Exactly solvable pieces for the SU(3) Heisenberg model on the staggered dimer square lattice, J = (1, 1/2, 1/4)

SU(3) spins, each with three colours, sit on the infinite staggered dimer square lattice. Its 2D cell has two sites (A1, A2), and A2(−1,1) is A2 shifted by (−1,1) cells. Each cell's four bonds form three symmetry classes:
class 1, J₁ = 1: A1–A2 (making dimers)
class 2, J₂ = 1/2: A1–A2(−1,1) (making dimers)
class 3, J₃ = 1/4: A1–A2(−1,0), A1–A2(0,1) (making chains)
H = Σ J Pᵢⱼ counts each bond once, and Pᵢⱼ swaps two sites' colours. Bound the ground-state energy per site, e.

Let pₖ be the mean of ⟨P⟩ over class k. The classes have 1/2, 1/2 and 1 bonds per site, so e = (1/2)p₁ + (1/4)p₂ + (1/4)p₃. An operator inequality on a small piece, averaged over its symmetry copies, constrains p₁, p₂ and p₃ in any state. Minimizing e under such constraints gives a lower bound. A piece's sites are numbered as listed. The sum C of all swaps within a set equals Σ (column − row) over the boxes of its Young diagram, which has at most three rows, and subsets' diagrams combine by the Littlewood–Richardson rule. Diagrams are given by row lengths, in the order of the C terms.

Single bonds allow −1 ≤ p₁, p₂, p₃ ≤ 1, so e ≥ −1, with the optimum p = (−1, −1, −1).

Stars.
(a) On the three-arm star {A1, A2, A2(−1,0), A2(−1,1)}, P₁₂+P₁₃+P₁₄ = C(1…4) − C(2…4) has minimum −2, at [2,1,1] [2,1] (C = −2, 0), and next −1, at [3,1] [3] (C = 2, 3). Its bonds 1–2 (class 1), 1–4 (class 2) and 1–3 (class 3) give p₁ + p₂ + p₃ ≥ −2, which the last optimum's −3 violates.
By p₁ ≥ −1 and (a), e = (1/4)p₁ + (1/4)(p₁ + p₂ + p₃) ≥ −1/4 − 1/2 = −3/4, now at p = (−1, −1, 0).

Complete multipartite pieces.
(b) On the square {A1, A1(1,0), A2, A2(0,1)} (opposite corners first), P₁₃+P₁₄+P₂₃+P₂₄ = C(1…4) − C(3,4) − C(1,2) has minimum −2, at [2,1,1] [2] [1,1] (C = −2, 1, −1) and [2,2] [2] [2] (C = 0, 1, 1), up to swapping like groups of sites, and next 0, for example at [2,1,1] [1,1] [1,1] (C = −2, −1, −1). Its bonds 1–3 (class 1), 2–4 (class 2) and 1–4, 2–3 (class 3) give p₁ + p₂ + 2p₃ ≥ −2, which the last optimum's −2 just meets.
They gain nothing, as p = (−1, −1, 0) still satisfies the one inequality kept for these pieces.

Trial states give upper bounds.
A group of n sites, antisymmetrized in n colours, has P = −1 inside. Between groups of n and m sites with s colours in common, ⟨P⟩ = s/(nm).
Colour {A1, A2} with 1,2, {A1(0,1), A2(0,1)} with 1,3 and {A1(0,2), A2(0,2)} with 2,3, and repeat by (1,1) and (1,−2). Then p₁ = −1, p₂ = 1/4 and p₃ = 1/4, so e ≤ −3/8 = −0.375.
Random colours have e = 1/3, and the trial state gains 17/24 on that.

Each row keeps the pieces above it, except in the last column. Gaps run from the exact fractions above to the −3/8 of the trial state, relative to that gain.
pieces added | inequalities kept for these pieces (the strongest for each left side) | e ≥ | gap | e ≥ from these and single bonds
single bonds | 6 | −1.0000 | 88% | −1.0000
stars | 8 | −0.7500 | 53% | −0.7500
complete multipartite pieces | 1 | −0.7500 | 53% | −0.7500
The last column also rests on:
  for complete multipartite pieces, e = (3/8)p₁ + (1/8)p₂ + (1/8)(p₁ + p₂ + 2p₃) ≥ −3/8 − 1/8 − 1/4 = −3/4
Of the inequalities kept in all rows together, seven aren't printed above, as no bound in the table needs them.

So −0.7500 ≤ e ≤ −0.3750. The trial state leaves slack 0 in p₁ ≥ −1 and 3/2 in (a). Multiplied by 1/4 and 1/4, that is 0% and 100% of the gap of 3/8. With e ≤ −3/8, the inequalities above force p₁ ≤ 0.000.

Varying J₃ alone also uses:
  p₁ + 2p₃ ≥ −2, from equal weights on the three-arm star {A1, A2, A2(−1,0), A2(0,1)}
The bound is then a broken line:
J₃ | optimal p | e ≥
0 to 1/2 | (−1, −1, 0) | −3/4
1/2 to 1 | (−1, 0, −1/2) | −1/2 − (1/2)J₃
1 to 2 | (0, 0, −1) | −J₃